Klein–Gordon levels of a spinless particle in the soft-core Coulomb potential, from both sides

In the continuum in three dimensions (ħ = c = 1, unit mass), (E − V)²ψ = (1 − ∇²)ψ with V = −2/√(r² + 4). Bound the lowest positive E for ℓ = 0, ℓ = 1 and ℓ = 2. Errors are relative to the binding energy 1 − E.

Bounds are rounded outwards (lower ones down, upper ones up). Errors come from the printed numbers.

In each sector, and for any φ(r), completing a square gives 1 − ∇² ≥ M = 1 + φ′ + (2ℓ + 2)φ/r − φ². A solution needs (E − V)² ≥ M somewhere, and V ≤ 0, so E ≥ inf L with L = V + √M. From above, a trial energy E < 1 is at or above the level once ⟨(E − V)²⟩ ≥ 1 + ⟨p²⟩ in some state, so any reduced radial function u gives E ≤ ⟨V⟩ + √(1 + ⟨p²⟩ − ⟨V²⟩ + ⟨V⟩²). From a simple start, and with coefficients from convex optimization, each step adds the term that does best and can be rounded and proved in interval arithmetic, with near ties going to the shorter formula. A few of the others, picked by rank, are compared with it, using unrounded and uncertified optima. The tables give L at a few radii, the lower bound's error, and the time to round and prove it. Errors are measured from the middle of a validated node count's interval.

Take ℓ = 0.
1. With φ = 0.6, M = 1.2/r + 0.64 and L ≥ 0.397, tightest at r ≈ 1.6.
2. Adding r/√(4 + r²) removes 93% of the error. That gain would be 97% as large with r e^(−0.2r) and 23% with e^(−2r). The constant drops out. With φ = 0.82r/√(4 + r²), M = 1 + 2.46/√(4 + r²) − 0.6724r²/(4 + r²) − 0.82r²/(4 + r²)^(3/2) and L ≥ 0.4711, tightest at r ≈ 2.2.
3. Adding r/(25 + r²) removes 89% of the error. That gain would be 87% as large with r e^(−0.2r) and under 1% with a constant. With φ = 0.66r/√(4 + r²) + 1.592r/(25 + r²), M = 1 + 1.98/√(4 + r²) − 0.4356r²/(4 + r²) + 4.776/(25 + r²) − 0.66r²/(4 + r²)^(3/2) − 2.10144r²/((25 + r²)√(4 + r²)) − 5.718464r²/(25 + r²)² and L ≥ 0.47608, tightest at r ≈ 1.1 and 3.1.
4. Adding r/(4 + r²) removes 97% of the error. That gain would be 45% as large with r/√(100 + r²) and under 1% with r e^(−5r). With φ = 0.879r/√(4 + r²) + 0.0788r/(25 + r²) − 0.1966r/(4 + r²), φ′ + 2φ/r = 1.758(6 + r²)/(4 + r²)^(3/2) + 0.0788(75 + r²)/(25 + r²)² − 0.1966(12 + r²)/(4 + r²)² and L ≥ 0.476653, tightest at r ≈ 0 and 2.3.
A node count gives 0.4766699 < E < 0.4766700.
step | L(0.4) | L(1.1) | L(2) | L(3.3) | L(5) | error | time
1 | 0.927 | 0.439 | 0.406 | 0.484 | 0.567 | 15% | 20 ms
2 | 0.4907 | 0.4796 | 0.4713 | 0.4768 | 0.4923 | 1.1% | 50 ms
3 | 0.47661 | 0.47611 | 0.47635 | 0.47615 | 0.48285 | 0.11% | 90 ms
4 | 0.476673 | 0.476700 | 0.476657 | 0.476661 | 0.476659 | 0.0032% | 0.2 s
u = r e^(−0.58r) has ⟨p²⟩ = 0.3364, ⟨V⟩ ≈ −0.6522 and ⟨V²⟩ ≈ 0.4596, so the root is about 1.1411 and E ≤ 0.489 (2.4%). u = r e^(−0.827√(r² + 4)) has ⟨p²⟩ ≈ 0.3539263, ⟨V⟩ ≈ −0.6756112 and ⟨V²⟩ ≈ 0.4825102, so the root is about 1.1523309 and E ≤ 0.476720 (0.0096%). The Schrödinger level, near 0.5000 with its rest mass, is too high by about 4.5%.

Take ℓ = 1.
1. With φ = 0.7, M = 2.8/r + 0.51 and L ≥ 0.646, tightest at r ≈ 3.1.
2. Adding r/√(4 + r²) removes 92% of the error. That gain would be 91% as large with r e^(−0.2r). The constant drops out. With φ = 0.74r/√(4 + r²), M = 1 + 3.7/√(4 + r²) − 0.5476r²/(4 + r²) − 0.74r²/(4 + r²)^(3/2) and L ≥ 0.6717, tightest at r ≈ 2.6.
3. Adding r/(25 + r²) removes 79% of the error. That gain would be 91% as large with r e^(−0.2r). With φ = 0.67r/√(4 + r²) + 0.685r/(25 + r²), M = 1 + 3.35/√(4 + r²) − 0.4489r²/(4 + r²) + 3.425/(25 + r²) − 0.67r²/(4 + r²)^(3/2) − 0.9179r²/((25 + r²)√(4 + r²)) − 1.839225r²/(25 + r²)² and L ≥ 0.6735, tightest at r ≈ 1.9 and 3.9.
A node count gives 0.67398262 < E < 0.67398263.
step | L(1) | L(2.1) | L(3.4) | L(5.1) | L(8) | error | time
1 | 0.925 | 0.668 | 0.648 | 0.664 | 0.685 | 8.6% | 20 ms
2 | 0.6801 | 0.6723 | 0.6727 | 0.6759 | 0.6788 | 0.70% | 60 ms
3 | 0.67455 | 0.67352 | 0.67356 | 0.67403 | 0.67989 | 0.15% | 80 ms
u = r² e^(−0.63r) has ⟨p²⟩ = 0.3969, ⟨V⟩ ≈ −0.49391 and ⟨V²⟩ ≈ 0.26919, so the root is about 1.17118 and E ≤ 0.6773 (1.0%). u = r² e^(−0.746√(r² + 4)) has ⟨p²⟩ ≈ 0.40435449, ⟨V⟩ ≈ −0.50199480 and ⟨V²⟩ ≈ 0.27341803, so the root is about 1.17598267 and E ≤ 0.6739879 (0.0016%).

Take ℓ = 2. As V ≥ −2/r, N = ½ + √(6.25 − 4) ≈ 2.00000 gives E ≥ N/√(N² + 4) ≥ 0.707 (47%).
1. With φ = 0.607, M = 3.642/r + 0.631551 and L ≥ 0.7942, tightest at r ≈ 4.4 and ∞.
2. Adding r e^(−0.1r) removes 48% of the error. That gain would be 99.8% as large with r/(100 + r²). With φ = 0.5 + 0.0327r e^(−0.1r), M = 3/r + 0.75 + 0.2289e^(−0.1r) − 0.03597r e^(−0.1r) − 0.00106929r²e^(−0.2r) and L ≥ 0.7972, tightest at r ≈ 3.7 and 11.
3. Adding r e^(−0.5r) removes 84% of the error. That gain would be 68% as large with r/(25 + r²). The constant drops out. With φ = 0.1563r e^(−0.1r) + 0.284r e^(−0.5r), M = 1 + 1.0941e^(−0.1r) − 0.01563r e^(−0.1r) − 0.02442969r²e^(−0.2r) + 1.988e^(−0.5r) − 0.142r e^(−0.5r) − 0.0887784r²e^(−0.6r) − 0.080656r²e^(−r) and L ≥ 0.79995, tightest at r ≈ 3.6 and 7.5.
A node count gives 0.8004670 < E < 0.8004671.
step | L(2) | L(3.6) | L(5.4) | L(7.8) | L(10) | error | time
1 | 0.8590 | 0.7962 | 0.7955 | 0.7997 | 0.8018 | 3.1% | 30 ms
2 | 0.8342 | 0.7973 | 0.7995 | 0.7991 | 0.7976 | 1.6% | 60 ms
3 | 0.80317 | 0.79998 | 0.80009 | 0.79997 | 0.80180 | 0.26% | 0.1 s
u = r³ e^(−0.59r) has ⟨p²⟩ = 0.3481, ⟨V⟩ ≈ −0.353918 and ⟨V²⟩ ≈ 0.139653, so the root is about 1.154861 and E ≤ 0.80095 (0.24%). u = r³ e^(−0.634√(r² + 4)) has ⟨p²⟩ ≈ 0.3463279, ⟨V⟩ ≈ −0.3542688 and ⟨V²⟩ ≈ 0.1383935, so the root is about 1.1547471 and E ≤ 0.800479 (0.0060%).

Without the node counts, the best bounds above put the steps from one of these levels to the next between 0.19678 and 0.19734, and between 0.1259 and 0.1270.